Which cubic operators a lower bound can do without

Example 1: the radical C₂H₃OS (SMILES [CH]1CSO1), in the valence orbitals of 6-31G

The radical C₂H₃OS (SMILES [CH]1CSO1, with its heavy atoms numbered from the left). Its nuclei are fixed at these points, in Å:
C1 −0.102 0.212 1.268
C2 0.002 −1.075 0.526
S 0.01 −0.053 −0.998
O 0 1.117 0.221
H5 0.374 0.479 2.195
H6 0.922 −1.649 0.662
H7 −0.861 −1.739 0.579
We keep 23 electrons in 19 localized ROHF/6-31G valence orbitals of the doublet, freeze 16 core electrons and leave out everything beyond the span of the intrinsic atomic orbitals (built on a minimal ANO-RCC basis). Filled in Hartree–Fock: 1 = σ(C1–C2), 2 = σ(C1–O), 3 = σ(C1–H5), 4 = σ(C2–S), 5 = σ(C2–H6), 6 = σ(C2–H7), 7 = s(S), 8 = p(S), 9 = σ(S–O), 10 = sp(O), 11 = p(O). Half filled: 12 = sp(C1). Empty: 13 = σ*(C1–C2), 14 = σ*(C1–O), 15 = σ*(C1–H5), 16 = σ*(C2–S), 17 = σ*(C2–H6), 18 = σ*(C2–H7), 19 = σ*(S–O).

H is the Hamiltonian in these orbitals, defined by its integrals rounded to doubles, and E₀ is its lowest doublet energy, in this finite basis and not the continuum. Energies are in millihartree, measured from the Hartree–Fock energy, rounded to −549.61560 hartree. Hartree–Fock means the solution that our iterations reach, which need not be the lowest. Bounds are proved, rounding errors included, and other numbers are only computed. The bounds are rounded outwards, and the windows between them come from the printed numbers. A solve can stop short of its optimum, usually by under 0.1 millihartree, so two solves of the same program can differ slightly.

A lower bound L comes from a semidefinite program that writes H − L as a sum of squares, plus terms that vanish at this electron number and spin. The P, Q and G conditions supply the squares O†O in which O is a sum of terms a_p a_q (P), of terms a†_p a†_q (Q), or of terms a†_p a_q and a constant (G). The T2′ condition supplies (C + u)†(C + u) + (C + v)(C + v)†, whose three-body parts cancel. Here C is a sum of cubic terms a†_p a_q a_r, and u and v are sums of single annihilators. We take the state with S_z = S, and use the terms of T2′ that change S_z by ½. The dual program minimizes the energy over one- and two-electron density matrices that give the vanishing terms a zero mean and no allowed square a negative one. No real state need have these relaxed density matrices. A square's mean is a quadratic form in its coefficients, so each condition says that this form's matrix has no negative eigenvalue. To write it, we normal-order the terms with respect to Hartree–Fock, and count distinct products of spin-orbital operators as orthonormal.

An upper bound comes from a trial state, for which we try two or more choices of orbitals and starting point, suggested by a rough solve with T2′, and keep the most promising. Apart from the bound, we compute the state's second-order perturbation correction, from a random sample of its terms if there are too many to sum.

A selected-CI trial state of about 1.7 million determinants in localized orbitals gives E₀ ≤ −188.6, and second-order perturbation theory would lower its energy by 0.21. P, Q and G give E₀ ≥ −256.8, so the window between the bounds is 68.2 wide.

The whole T2′ matrix has rows for 19³ = 6859 index triples pqr. It gives E₀ ≥ −190.9, a window of 2.3. We now shrink it. Each round tries removing each of several sets of triples, solves again, and keeps the removal that loses least per triple. We stop after 11 rounds, or sooner if we have lost 40% of the whole matrix's gain or have fewer than four candidates.

The sets are built from these groups of orbitals. A group's change in occupation is the sum of |occupation − Hartree–Fock occupation| over its orbitals.
group | orbitals | change in occupation in the trial state
σ(C1–C2) | 1, 13 | 0.054
σ(C1–O) | 2, 14 | 0.062
C–H bonds | 3, 5, 6, 15, 17, 18 | 0.139
σ(C2–S) | 4, 16 | 0.078
filled(S) | 7, 8 | 0.016
σ(S–O) | 9, 19 | 0.090
filled(O) | 10, 11 | 0.025
sp(C1) | 12 | 0.017

Two measures of a set come from the present certificate, before any new solve. Its weight is its share of the squared coefficients of all the cubic terms. Its deletion cost is the mean that the squares would have at the relaxed density matrices, where they now vanish, if we just deleted those terms.

We consider the sets of triples with at least k indices in a union of up to k groups, for k = 1, 2 or 3. A round's candidates are those that hold between 5% and 60% of the remaining triples, counting as one any that would remove the same triples. We measure them all, or a random 50 if there are more. If there are more than eight, we try the five with the lowest ratio of deletion cost to (triples removed)^1.5, and three others at random.

Round 1, with 6859 triples. We try 8 of the 64 candidates.
set | triples | weight | deletion cost
(a) at least one index in σ(C1–C2) | 1946 | 19% | 33.7
(b) at least one index in filled(S) | 1946 | 17% | 8.9
(c) at least one index in σ(S–O) | 1946 | 29% | 34.9
(d) at least one index in filled(O) | 1946 | 21% | 16.4
(e) at least two indices in σ(C1–O) ∪ filled(O) | 784 | 23% | 29.2
(f) at least two indices in C–H bonds ∪ filled(S) | 2624 | 44% | 58.4
(g) at least two indices in C–H bonds ∪ filled(O) | 2624 | 44% | 60.0
(h) all three indices in C–H bonds ∪ σ(C2–S) ∪ filled(O) | 1000 | 23% | 59.6
Losses (here and below, from the unrounded bounds), smallest first: (b) 8.0, (e) 10.2, (d) 10.3, (h) 16.9, (c) 17.2, (f) 28.9, (g) 29.5, (a) 33.6.
We remove (b), which leaves E₀ ≥ −198.8, a window of 10.2.

Round 2, with 4913 triples. We try 8 of the 49 candidates.
set | triples | weight | deletion cost
(a) at least one index in σ(C1–C2) | 1538 | 21% | 32.9
(b) at least one index in σ(C2–S) | 1538 | 25% | 22.2
(c) at least one index in σ(S–O) | 1538 | 31% | 22.3
(d) at least one index in filled(O) | 1538 | 17% | 13.8
(e) at least two indices in C–H bonds ∪ filled(O) | 2240 | 52% | 55.9
(f) at least two indices in σ(S–O) ∪ sp(C1) | 405 | 14% | 23.1
(g) all three indices in σ(C1–C2) ∪ C–H bonds ∪ filled(O) | 1000 | 22% | 56.6
(h) all three indices in σ(C1–O) ∪ C–H bonds ∪ σ(S–O) | 1000 | 34% | 66.1
Losses, smallest first: (f) 10.1, (d) 10.3, (c) 14.9, (h) 18.9, (b) 21.8, (g) 22.6, (e) 29.4, (a) 34.0.
We remove (d), which leaves E₀ ≥ −209.1, a window of 20.5.

Round 3, with 3375 triples. We try 8 of the 41 candidates.
set | triples | weight | deletion cost
(a) at least one index in σ(C1–O) | 1178 | 27% | 18.5
(b) at least one index in σ(C2–S) | 1178 | 24% | 20.3
(c) at least one index in σ(S–O) | 1178 | 17% | 10.4
(d) at least one index in sp(C1) | 631 | 15% | 9.9
(e) at least two indices in σ(C1–C2) ∪ σ(C1–O) | 592 | 28% | 26.0
(f) at least two indices in C–H bonds ∪ σ(S–O) | 1856 | 58% | 53.7
(g) all three indices in C–H bonds ∪ sp(C1) | 343 | 29% | 40.2
(h) at least two indices in σ(C2–S) ∪ sp(C1) | 351 | 12% | 16.5
Losses, smallest first: (h) 10.7, (c) 10.8, (g) 12.0, (d) 13.4, (a) 18.2, (e) 18.3, (b) 20.3, (f) 30.3.
We remove (c), which leaves E₀ ≥ −219.9, a window of 31.3.

Of the 65.9 that the whole matrix gains over P, Q and G, 72% of the triples keep 88% and 32% of the triples keep 56%.

Example 2: the vinoxy radical with its C2–O bond stretched to 1.90 Å, in the valence orbitals of 6-31G

The definitions and methods carry over from above, with every symbol now referring to this example.

The vinoxy radical (C₂H₃O, SMILES [CH2]C=O, with its heavy atoms numbered from the left), with its C2–O bond stretched from 1.23 to 1.90 Å. Its nuclei are fixed at these points, in Å:
C1 0.045 −1.362 0
C2 −0.518 −0.069 0
O 0.49 1.542 0
H4 1.116 −1.476 0
H5 −0.573 −2.242 0
H6 −1.622 −0.03 0
We keep 17 electrons in 15 localized ROHF/6-31G valence orbitals of the doublet, freeze 6 core electrons and leave out everything beyond the span of the intrinsic atomic orbitals (built on a minimal ANO-RCC basis). Filled in Hartree–Fock: 1 = σ(C1–C2), 2 = πz(C1–C2), 3 = σ(C1–H4), 4 = σ(C1–H5), 5 = σ(C2–O), 6 = σ(C2–H6), 7 = s(O), 8 = p(O). Half filled: 9 = pz(O). Empty: 10 = σ*(C1–C2), 11 = πz*(C1–C2), 12 = σ*(C1–H4), 13 = σ*(C1–H5), 14 = σ*(C2–O), 15 = σ*(C2–H6).

Energies are in millihartree, measured from the Hartree–Fock energy, rounded to −152.11193 hartree.

A selected-CI trial state of about 1.9 million determinants in localized orbitals gives E₀ ≤ −198.3, and second-order perturbation theory would lower its energy by less than 0.01. P, Q and G give E₀ ≥ −256.9, so the window between the bounds is 58.6 wide.

The whole T2′ matrix has rows for 15³ = 3375 index triples pqr. It gives E₀ ≥ −200.6, a window of 2.3. We now shrink it.

We sort the orbitals into classes: c = 2, 5, 11, 14 (most correlated, with an occupation in the trial state more than 0.1 from Hartree–Fock's); f = 1, 3, 4, 6–8 (other filled); h = 9 (half filled); e = 10, 12, 13, 15 (other empty). A pattern such as e†ce stands for the terms a†_p a_q a_r with p in e, one of q and r in c and the other in e, and ∗ is any orbital.

We consider the patterns with at most one ∗.

Round 1, with 3375 triples. We try 8 of the 25 candidates.
set | triples | weight | deletion cost
c†fe | 192 | 0.9% | 0.41
f†ff | 216 | 7.0% | 2.7
f†fe | 288 | 5.2% | 2.8
f†f∗ | 864 | 48% | 15.1
f†h∗ | 174 | 5.3% | 1.0
e†fe | 192 | 7.3% | 4.6
∗†ce | 480 | 9.0% | 17.8
∗†fe | 720 | 13% | 7.5
Losses (here and below, from the unrounded bounds), smallest first: c†fe 0.19, f†h∗ 0.33, f†ff 0.54, f†fe 0.57, e†fe 0.84, ∗†fe 3.5, ∗†ce 5.6, f†f∗ 6.2.
We remove c†fe, which leaves E₀ ≥ −200.8, a window of 2.5.

Round 2, with 3183 triples. We try 8 of the 24 candidates.
set | triples | weight | deletion cost
c†f∗ | 384 | 5.7% | 17.0
f†fe | 288 | 5.3% | 2.8
f†f∗ | 864 | 48% | 15.5
f†h∗ | 174 | 5.2% | 1.0
∗†ce | 480 | 9.4% | 18.2
∗†ff | 540 | 8.0% | 33.8
∗†fh | 180 | 6.2% | 1.7
∗†fe | 528 | 13% | 7.4
Losses, smallest first: f†h∗ 0.33, ∗†fh 0.49, f†fe 0.60, ∗†fe 3.3, ∗†ff 5.0, c†f∗ 5.3, f†f∗ 6.7, ∗†ce 6.7.
We remove f†h∗, which leaves E₀ ≥ −201.2, a window of 2.9.

Round 3, with 3009 triples. We try 8 of the 22 candidates.
set | triples | weight | deletion cost
f†cf | 288 | 33% | 10.2
f†ce | 192 | 0.3% | 3.9
f†c∗ | 576 | 35% | 15.3
f†ff | 216 | 8.9% | 3.0
f†fe | 288 | 5.6% | 2.8
f†f∗ | 792 | 47% | 16.2
f†e∗ | 576 | 6.3% | 20.6
∗†fe | 528 | 14% | 7.4
Losses, smallest first: f†fe 0.61, f†ff 0.62, f†ce 1.7, f†cf 2.8, ∗†fe 3.3, f†e∗ 4.0, f†c∗ 6.5, f†f∗ 6.9.
We remove f†fe, which leaves E₀ ≥ −201.8, a window of 3.5.

Round 4, with 2721 triples. We try 8 of the 24 candidates.
set | triples | weight | deletion cost
c†ff | 144 | 0.3% | 2.5
f†cf | 288 | 32% | 11.8
f†ce | 192 | 0.2% | 3.9
f†c∗ | 576 | 33% | 16.7
h†f∗ | 144 | 1.8% | 1.4
e†c∗ | 416 | 9.4% | 12.4
e†f∗ | 576 | 17% | 50.9
e†e∗ | 416 | 24% | 16.8
Losses, smallest first: h†f∗ 0.62, c†ff 1.9, f†ce 1.9, f†cf 3.7, e†c∗ 4.9, e†e∗ 5.1, f†c∗ 7.6, e†f∗ 11.3.
We remove h†f∗, which leaves E₀ ≥ −202.4, a window of 4.1.

Round 5, with 2577 triples. We try 8 of the 22 candidates.
set | triples | weight | deletion cost
c†ff | 144 | 0.3% | 2.1
f†ce | 192 | 0.2% | 3.8
f†c∗ | 576 | 33% | 18.5
f†ff | 216 | 12% | 6.0
e†c∗ | 416 | 9.2% | 11.8
∗†ce | 480 | 9.5% | 17.9
∗†ff | 504 | 13% | 40.7
∗†ee | 240 | 0.5% | 9.2
Losses, smallest first: c†ff 1.7, f†ce 1.8, f†ff 2.1, ∗†ee 2.2, e†c∗ 4.8, ∗†ce 7.5, f†c∗ 7.8, ∗†ff 8.2.
We remove ∗†ee, which leaves E₀ ≥ −204.6, a window of 6.3.

Round 6, with 2337 triples. We try 8 of the 22 candidates.
set | triples | weight | deletion cost
c†cf | 192 | 5.0% | 15.1
c†ce | 128 | 2.1% | 7.2
c†ff | 144 | 0.3% | 2.5
f†ce | 192 | 0.2% | 3.1
f†c∗ | 576 | 30% | 18.6
e†c∗ | 416 | 8.9% | 13.8
∗†cc | 240 | 9.2% | 53.1
∗†ce | 480 | 9.7% | 16.0
Losses, smallest first: f†ce 1.7, c†ff 2.1, c†ce 3.1, ∗†ce 7.7, f†c∗ 8.0, e†c∗ 8.0, c†cf 8.5, ∗†cc 14.3.
We remove f†ce, which leaves E₀ ≥ −206.3, a window of 8.0.

Round 7, with 2145 triples. We try 8 of the 23 candidates.
set | triples | weight | deletion cost
c†ce | 128 | 2.3% | 7.6
c†ff | 144 | 0.4% | 3.5
c†h∗ | 116 | 1.8% | 2.2
f†cf | 288 | 29% | 17.2
f†f∗ | 504 | 40% | 25.0
e†c∗ | 416 | 9.2% | 15.4
e†fe | 192 | 22% | 22.2
e†h∗ | 116 | 0.1% | 0.12
Losses, smallest first: e†h∗ 0.21, c†h∗ 2.0, c†ff 3.6, c†ce 3.7, f†cf 4.3, e†fe 5.8, f†f∗ 7.5, e†c∗ 9.2.
We remove e†h∗, which leaves E₀ ≥ −206.5, a window of 8.2.

Round 8, with 2029 triples. We try 8 of the 22 candidates.
set | triples | weight | deletion cost
c†ff | 144 | 0.4% | 3.8
c†h∗ | 116 | 1.8% | 2.5
f†c∗ | 384 | 30% | 20.5
f†f∗ | 504 | 40% | 27.3
e†ce | 128 | 7.8% | 7.4
e†c∗ | 384 | 9.1% | 15.5
∗†cc | 240 | 9.9% | 50.9
∗†cf | 672 | 35% | 40.7
Losses, smallest first: e†ce 1.1, c†h∗ 2.2, c†ff 3.6, f†c∗ 6.4, f†f∗ 7.6, e†c∗ 9.0, ∗†cc 14.7, ∗†cf 21.8.
We remove e†ce, which leaves E₀ ≥ −207.6, a window of 9.3.

Round 9, with 1901 triples. We try 8 of the 21 candidates.
set | triples | weight | deletion cost
c†ce | 128 | 2.6% | 8.0
c†ff | 144 | 0.4% | 3.6
c†h∗ | 116 | 1.7% | 2.3
f†cc | 96 | 1.1% | 1.9
f†cf | 288 | 29% | 17.3
e†c∗ | 256 | 1.2% | 7.6
e†ff | 144 | 0.8% | 35.3
∗†cf | 672 | 35% | 38.0
Losses, smallest first: f†cc 1.7, c†h∗ 2.1, c†ff 3.8, f†cf 4.1, c†ce 4.8, e†c∗ 7.8, e†ff 13.0, ∗†cf 22.4.
We remove f†cf, which leaves E₀ ≥ −211.7, a window of 13.4.

Round 10, with 1613 triples. We try 8 of the 18 candidates.
set | triples | weight | deletion cost
c†ff | 144 | 0.4% | 3.6
c†h∗ | 116 | 0.9% | 1.9
c†e∗ | 160 | 2.8% | 7.2
f†cc | 96 | 1.1% | 1.7
e†cf | 192 | 0.6% | 5.8
e†c∗ | 256 | 1.3% | 7.1
∗†cc | 240 | 7.4% | 37.4
∗†ce | 160 | 2.8% | 7.1
Losses, smallest first: f†cc 2.0, c†h∗ 2.2, c†ff 4.3, ∗†ce 5.0, c†e∗ 5.1, e†cf 6.3, e†c∗ 8.3, ∗†cc 14.7.
We remove c†h∗, which leaves E₀ ≥ −213.8, a window of 15.5.

Round 11, with 1497 triples. We try 8 of the 16 candidates.
set | triples | weight | deletion cost
c†ce | 128 | 3.1% | 7.4
c†ff | 144 | 0.3% | 3.5
f†cc | 96 | 1.2% | 2.1
e†cf | 192 | 0.6% | 5.7
e†c∗ | 256 | 1.4% | 6.9
e†fe | 192 | 41% | 44.1
e†f∗ | 528 | 43% | 80.1
∗†cf | 384 | 18% | 22.6
Losses, smallest first: f†cc 2.2, c†ff 3.9, c†ce 4.9, e†cf 5.9, e†fe 6.9, e†c∗ 7.8, ∗†cf 17.9, e†f∗ 26.9.
We remove f†cc, which leaves E₀ ≥ −216.1, a window of 17.8.

Of the 56.3 that the whole matrix gains over P, Q and G, 81% of the triples keep 98%, 60% of the triples keep 90% and 42% of the triples keep 72%.

Example 3: the radical C₃H₇S (SMILES C[CH]CS), in the valence orbitals of 6-31G

The definitions and methods carry over from above, with every symbol now referring to this example.

The radical C₃H₇S (SMILES C[CH]CS, with its heavy atoms numbered from the left). Its nuclei are fixed at these points, in Å:
C1 0.132 −0.556 −2.026
C2 −0.403 0.468 −1.105
C3 0.307 0.9 0.056
S 0.024 −0.352 1.529
H5 1.207 −0.667 −1.907
H6 −0.094 −0.296 −3.061
H7 −0.333 −1.53 −1.84
H8 −1.444 0.736 −1.206
H9 −0.025 1.845 0.477
H10 1.389 0.854 −0.033
H11 −1.295 −0.185 1.564
We keep 25 electrons in 23 localized ROHF/6-31G valence orbitals of the doublet, freeze 16 core electrons and leave out everything beyond the span of the intrinsic atomic orbitals (built on a minimal ANO-RCC basis). Filled in Hartree–Fock: 1 = σ(C1–C2), 2 = σ(C1–H5), 3 = σ(C1–H6), 4 = σ(C1–H7), 5 = σ(C2–C3), 6 = σ(C2–H8), 7 = σ(C3–S), 8 = σ(C3–H9), 9 = σ(C3–H10), 10 = sp(S), 11 = p(S), 12 = σ(S–H11). Half filled: 13 = p(C2). Empty: 14 = σ*(C1–C2), 15 = σ*(C1–H5), 16 = σ*(C1–H6), 17 = σ*(C1–H7), 18 = σ*(C2–C3), 19 = σ*(C2–H8), 20 = σ*(C3–S), 21 = σ*(C3–H9), 22 = σ*(C3–H10), 23 = σ*(S–H11).

Energies are in millihartree, measured from the Hartree–Fock energy, rounded to −515.05559 hartree.

A selected-CI trial state of about 500,000 determinants in localized orbitals gives E₀ ≤ −222.3, and second-order perturbation theory would lower its energy by 0.97. P, Q and G give E₀ ≥ −303.8, so the window between the bounds is 81.5 wide.

The whole T2′ matrix has rows for 23³ = 12167 index triples pqr. It gives E₀ ≥ −225.3, a window of 3.0. We now shrink it.

The sets are built from these groups of orbitals. A group's change in occupation is the sum of |occupation − Hartree–Fock occupation| over its orbitals.
group | orbitals | change in occupation in the trial state
σ(C1–C2) | 1, 14 | 0.047
C–H bonds | 2–4, 6, 8, 9, 15–17, 19, 21, 22 | 0.272
σ(C2–C3) | 5, 18 | 0.044
σ(C3–S) | 7, 20 | 0.096
filled(S) | 10, 11 | 0.011
σ(S–H11) | 12, 23 | 0.056
p(C2) | 13 | 0.003

We consider the sets of triples with at least k indices in a union of up to k groups, for k = 1, 2 or 3.

Round 1, with 12167 triples. We try 8 of the 40 candidates.
set | triples | weight | deletion cost
(a) at least one index in σ(C1–C2) | 2906 | 19% | 31.3
(b) at least one index in σ(C2–C3) | 2906 | 15% | 31.3
(c) at least one index in filled(S) | 2906 | 15% | 6.8
(d) at least one index in σ(S–H11) | 2906 | 16% | 20.1
(e) all three indices in C–H bonds ∪ p(C2) | 2197 | 30% | 98.9
(f) at least two indices in C–H bonds ∪ p(C2) | 7267 | 55% | 122
(g) all three indices in σ(C1–C2) ∪ C–H bonds ∪ σ(S–H11) | 4096 | 44% | 132
(h) all three indices in C–H bonds ∪ σ(C3–S) ∪ filled(S) | 4096 | 45% | 114
Losses (here and below, from the unrounded bounds), smallest first: (c) 4.8, (d) 6.1, (e) 25.8, (a) 30.3, (b) 30.5, (h) 32.0, (g) 39.1, (f) 57.5.
We remove (c), which leaves E₀ ≥ −230.0, a window of 7.7.

Round 2, with 9261 triples. We try 8 of the 31 candidates.
set | triples | weight | deletion cost
(a) at least one index in σ(C1–C2) | 2402 | 21% | 32.2
(b) at least one index in σ(C2–C3) | 2402 | 18% | 29.3
(c) at least one index in σ(C3–S) | 2402 | 35% | 22.9
(d) at least one index in σ(S–H11) | 2402 | 10% | 6.5
(e) at least one index in p(C2) | 1261 | 15% | 16.1
(f) at least two indices in σ(C1–C2) ∪ p(C2) | 513 | 15% | 26.7
(g) at least two indices in σ(C2–C3) ∪ σ(C3–S) | 880 | 13% | 30.9
(h) all three indices in σ(C1–C2) ∪ C–H bonds ∪ σ(S–H11) | 4096 | 42% | 121
Losses, smallest first: (d) 4.8, (f) 13.2, (e) 14.2, (g) 16.9, (c) 20.5, (b) 30.6, (a) 31.1, (h) 39.8.
We remove (d), which leaves E₀ ≥ −234.8, a window of 12.5.

Round 3, with 6859 triples. We try 8 of the 21 candidates.
set | triples | weight | deletion cost
(a) at least one index in σ(C1–C2) | 1946 | 23% | 30.8
(b) at least one index in σ(C2–C3) | 1946 | 19% | 28.2
(c) at least one index in σ(C3–S) | 1946 | 33% | 15.5
(d) at least one index in p(C2) | 1027 | 16% | 13.7
(e) all three indices in C–H bonds ∪ σ(C2–C3) | 2744 | 37% | 103
(f) all three indices in C–H bonds ∪ p(C2) | 2197 | 36% | 92.7
(g) all three indices in σ(C1–C2) ∪ C–H bonds ∪ σ(C2–C3) | 4096 | 54% | 132
(h) all three indices in C–H bonds ∪ σ(C2–C3) ∪ σ(C3–S) | 4096 | 63% | 119
Losses, smallest first: (d) 13.3, (c) 17.9, (f) 26.3, (b) 29.4, (a) 30.6, (e) 35.4, (h) 45.1, (g) 53.8.
We remove (c), which leaves E₀ ≥ −252.7, a window of 30.4.

Round 4, with 4913 triples. We try 8 of the 10 candidates.
set | triples | weight | deletion cost
(a) at least one index in σ(C1–C2) | 1538 | 25% | 27.8
(b) at least one index in σ(C2–C3) | 1538 | 25% | 19.4
(c) at least one index in p(C2) | 817 | 13% | 7.7
(d) all three indices in σ(C1–C2) ∪ C–H bonds | 2744 | 64% | 98.8
(e) at least two indices in σ(C1–C2) ∪ σ(C2–C3) | 688 | 23% | 26.4
(f) all three indices in C–H bonds ∪ σ(C2–C3) | 2744 | 65% | 91.5
(g) all three indices in C–H bonds ∪ p(C2) | 2197 | 53% | 81.6
(h) at least two indices in σ(C2–C3) ∪ p(C2) | 405 | 15% | 14.4
Losses, smallest first: (h) 9.8, (c) 10.3, (e) 17.7, (b) 20.8, (g) 25.5, (a) 28.3, (f) 32.1, (d) 36.9.
We remove (g), which leaves E₀ ≥ −278.3, a window of 56.0.

Of the 78.5 that the whole matrix gains over P, Q and G, 76% of the triples keep 94% and 22% of the triples keep 32%.